One electron on the bare nuclei of CH₂F₂ (SMILES FCF)

The 5 nuclei of CH₂F₂ are fixed by this idealized Z-matrix, in bohr and degrees:
F1
C2 F1 2.55
F3 C2 2.55 F1 107
H4 C2 2.05 F1 110 F3 120
H5 C2 2.05 F1 110 F3 −120
One nonrelativistic electron in ℝ³ has H = −½Δ − Σ Zᵢ/rᵢ in atomic units. We enclose the deepest levels of this ion, CH₂F₂²⁵⁺.

Bounds are rounded outwards (lower ones down, upper ones up). Percentages come from the printed numbers.

Near a nucleus Z, the other 4 attract by Φ + U₁ + U₂ + …, where the multipole Uₗ has the angular mean square (Mₗrˡ)²/(2l+1), so M₁ is the field. Its 1s level should be near e = −Z²/2 − Φ. Distances are shown rounded, but all sums use them unrounded.
F1: Φ = 6/2.55 + 9/4.10 + 2×1/3.78 ≈ 5.077, so e ≈ −45.577. The fields, 0.92 from C2, 0.54 from F3, 0.070 from H4 and 0.070 from H5, combine to M₁ = 1.50; M₂ = 0.457 and M₃ = 0.150.
C2: Φ = 2×9/2.55 + 2×1/2.05 ≈ 8.034, so e ≈ −26.034. The fields, 1.4 from F1, 1.4 from F3, 0.24 from H4 and 0.24 from H5, combine to M₁ = 1.37; M₂ = 0.476 and M₃ = 0.417.
F3: Φ = 9/4.10 + 6/2.55 + 2×1/3.79 ≈ 5.076, so e ≈ −45.576. The fields, 0.92 from C2, 0.54 from F1, 0.070 from H4 and 0.070 from H5, combine to M₁ = 1.50; M₂ = 0.457 and M₃ = 0.150.

Cutting space into disjoint balls and their exterior, with Neumann conditions, lowers every level. For a nucleus alone in a ball of radius d, the slopes of hydrogen's regular s and p solutions at Zd give floors, in units of Z²: F (d = 1.2) has its first two levels above −0.501×81 and −0.136×81; C (d = 0.9) has its first two levels above −0.504×36 and −0.183×36; H (d = 0.6) has no level under −2.557. In F1's ball the others attract by at most Σ Z/(distance − 1.2) ≈ 6/1.35 + 9/2.90 + 2×1/2.58, which rounds up to 8.4. The exterior's potential is harmonic, so it is lowest on some ball's surface. For each ball, here are that attraction, the floors under its first two levels, and the floor under the potential on its surface.
ball | others | first | second | surface
F1, F3 | 8.4 | −49.0 | −19.5 | −15.9
C2 | 12.7 | −30.9 | −19.3 | −19.4
H4 (the worst H) | 10.2 | −12.8 | – | −11.9
So at most 3 levels lie under ρ = −19.5, set by F1's second level, and the ground energy is at least −49, against −338 for the united atom.

With that count, Temple's lower bound lies about σ²/(−19.5 − e) under the energy of a trial function with variance σ². A plain 1s has σ² ≈ M₁²/Z² + 9M₂²/2Z⁴ + 45M₃²/Z⁶. The factor 1 + Σ Uₗ(1/(lZ²) + r/((l+1)Z)), over l ≤ L, cancels those multipoles and gains about 9M₁²/4Z⁴ + 15M₂²/2Z⁶ + 525M₃²/8Z⁸.
F1: σ² ≈ 1.50²/81 + 0.457²/1458 + 0.150²/11810 ≈ 0.028, and with every remainder bounded it is at most 0.028, costing 0.028/26.1 = 0.0011. Polarizing gains 0.00077 + 2.9×10⁻⁶ + 3.4×10⁻⁸, and leaves σ² ≤ 0.00019, 7.3×10⁻⁶, 4.7×10⁻⁶ for L = 1, 2, 3.
C2: σ² ≈ 1.37²/36 + 0.476²/288 + 0.417²/1037 ≈ 0.053, and with every remainder bounded it is at most 0.054, costing 0.054/6.53 = 0.0083. Polarizing gains 0.0033 + 3.6×10⁻⁵ + 6.8×10⁻⁶, and leaves σ² ≤ 0.0013, 0.00036, 0.00014 for L = 1, 2, 3.
F3: σ² ≈ 1.50²/81 + 0.457²/1458 + 0.150²/11810 ≈ 0.028, and with every remainder bounded it is at most 0.028, costing 0.028/26.1 = 0.0011. Polarizing gains 0.00077 + 2.9×10⁻⁶ + 3.4×10⁻⁸, and leaves σ² ≤ 0.00019, 7.3×10⁻⁶, 4.7×10⁻⁶ for L = 1, 2, 3.

Lehmann's method treats the 3 functions together: if (H−λ)(H−ρ) is negative on the span of m of them, m levels lie between λ and ρ. Terms between sites are bounded by Cauchy–Schwarz. This and Ritz's upper bounds take 0.2 s of interval arithmetic. The table has each level's enclosure without polarization, its widths before rounding as L grows, and the best enclosure.
level | near | L=0 | widths at L=1, 2, 3 | best | width/Φ
1 | F1 | [−45.5786, −45.5774] | 7×10⁻⁶, 3×10⁻⁷, 2×10⁻⁷ | [−45.5782574, −45.5782571] | 6×10⁻⁶%
2 | F3 | [−45.5772, −45.5760] | 7×10⁻⁶, 3×10⁻⁷, 2×10⁻⁷ | [−45.5768487, −45.5768484] | 6×10⁻⁶%
3 | C2 | [−26.0427, −26.0344] | 0.0002, 5×10⁻⁵, 2×10⁻⁵ | [−26.03776, −26.03773] | 0.0004%

Only the rounding of the Z-matrix makes Φ differ within {F1, F3}, which symmetry would make equivalent. To more digits C2's e is in [−26.0344333, −26.0344332], so level 3 lies between 0.00329 and 0.00333 below it. The balls' −49 was 7.5% too low.